Chiral XY chain in the potential 1.5(1 − cos x) + 0.8(1 − cos 2x)

An infinite classical chain has planar spins at angles xᵢ, and H = Σ [W(xᵢ₊₁ − xᵢ) + V(xᵢ)], with W(d) = 1 − cos(d − a) and V(x) = 1.5(1 − cos x) + 0.8(1 − cos 2x). Bound the least energy per site, E₀, over all configurations and mean twists, for a = 35°, 60°, 95°, 115°, 150° and 170°.

Bounds are rounded outwards (lower ones down, upper ones up) after allowing for numerical error, so even a round value can move by one in the last place. Gaps come from the printed bounds.

Give the link from x to y the energy W(y − x) + (V(x) + V(y))/2 + u(y) − u(x). For any bounded u the last two terms telescope, so the cheapest link bounds E₀ from below. The symmetry (x, y) → (−y, −x) allows an odd u, so take u = Σ bₘ sin mx, with m = 1 to n. A linear program chooses the bₘ, and interval arithmetic on a refined grid, with a bound on the curvature between its points, proves each minimum. By periodicity only |y − x − a| ≤ π matters.

For a = 35°, the trial state, from a search of periodic ones, has every x = 0°. It gives E₀ ≤ 0.18085, while states with mean steps of 51.4° and 60° lie 473% and 552% higher (such comparisons use unrounded energies, and omit rivals with periods over 7 sites, which can lie closer or slightly lower). With u = 0 a cheapest link runs from about −8° to 8°, and changes sin x by 0.28, which a chain cannot do on average. Percentages are relative to the upper bound.

n | bₘ | lower bound | gap
0 | – | 0.1000 | 45%
1 | 0.58 | 0.18083 | 0.011%

For a = 60°, the trial state has every x = 0°. It gives E₀ ≤ 0.50001, while states with mean steps of 51.4° and 60° lie 125% and 145% higher. With u = 0 a cheapest link runs from about −14° to 14°, and changes sin x by 0.48.

n | bₘ | lower bound | gap
0 | – | 0.289 | 42%
1 | 0.87 | 0.49999 | 0.0040%

For a = 95°, the trial state has every x = 0°. It gives E₀ ≤ 1.08716, while states with mean steps of 51.4° and 60° lie 24% and 28% higher. With u = 0 a cheapest link runs from about −21° to 21°, and changes sin x by 0.72.

n | bₘ | lower bound | gap
0 | – | 0.703 | 35%
1 | 1.0 | 1.08714 | 0.0018%

For a = 115°, the trial state has every x = 0°. It gives E₀ ≤ 1.42262, while states with mean steps of 51.4° and 60° lie 6.2% and 7.2% higher. With u = 0 a cheapest link runs from about −24° to 24°, and changes sin x by 0.81.

n | bₘ | lower bound | gap
0 | – | 1.003 | 29%
1 | 0.9 | 1.42259 | 0.0021%

For a = 150°, the trial state takes x = 0°, 176.1°, 345°, 375°, 543.9° and repeats 720° further on, a mean step of 144°. It gives E₀ ≤ 1.62725, while states with mean steps of 120° and 154.3° lie 0.042% and 0.11% higher. With u = 0 a cheapest link runs from about 5° to 166°, and changes sin x by 0.15.

n | bₘ | lower bound | gap
0 | – | 1.5518 | 4.6%
1 | 0.1 | 1.5604 | 4.1%
2 | 0.18, −0.10 | 1.5978 | 1.8%
3 | 0.64, −0.12, −0.17 | 1.6086 | 1.1%
5 | not listed | 1.62075 | 0.40%
8 | not listed | 1.62578 | 0.090%

For a = 170°, the trial state takes x = 0°, 180° and repeats 360° further on, a mean step of 180°. It gives E₀ ≤ 1.51520, while states with mean steps of 154.3° and 144° lie 4.1% and 5.7% higher. With u = 0 a cheapest link runs from about 2° to 175°, and changes sin x by 0.052. A step is skipped if the linear program's unrounded optimum gains under 0.1% on the step before.

n | bₘ | lower bound | gap
0 | – | 1.50584 | 0.62%
1 | – | gains under 0.1% | –
2 | 0, −0.1 | 1.51497 | 0.015%

The lower bounds took 3 s.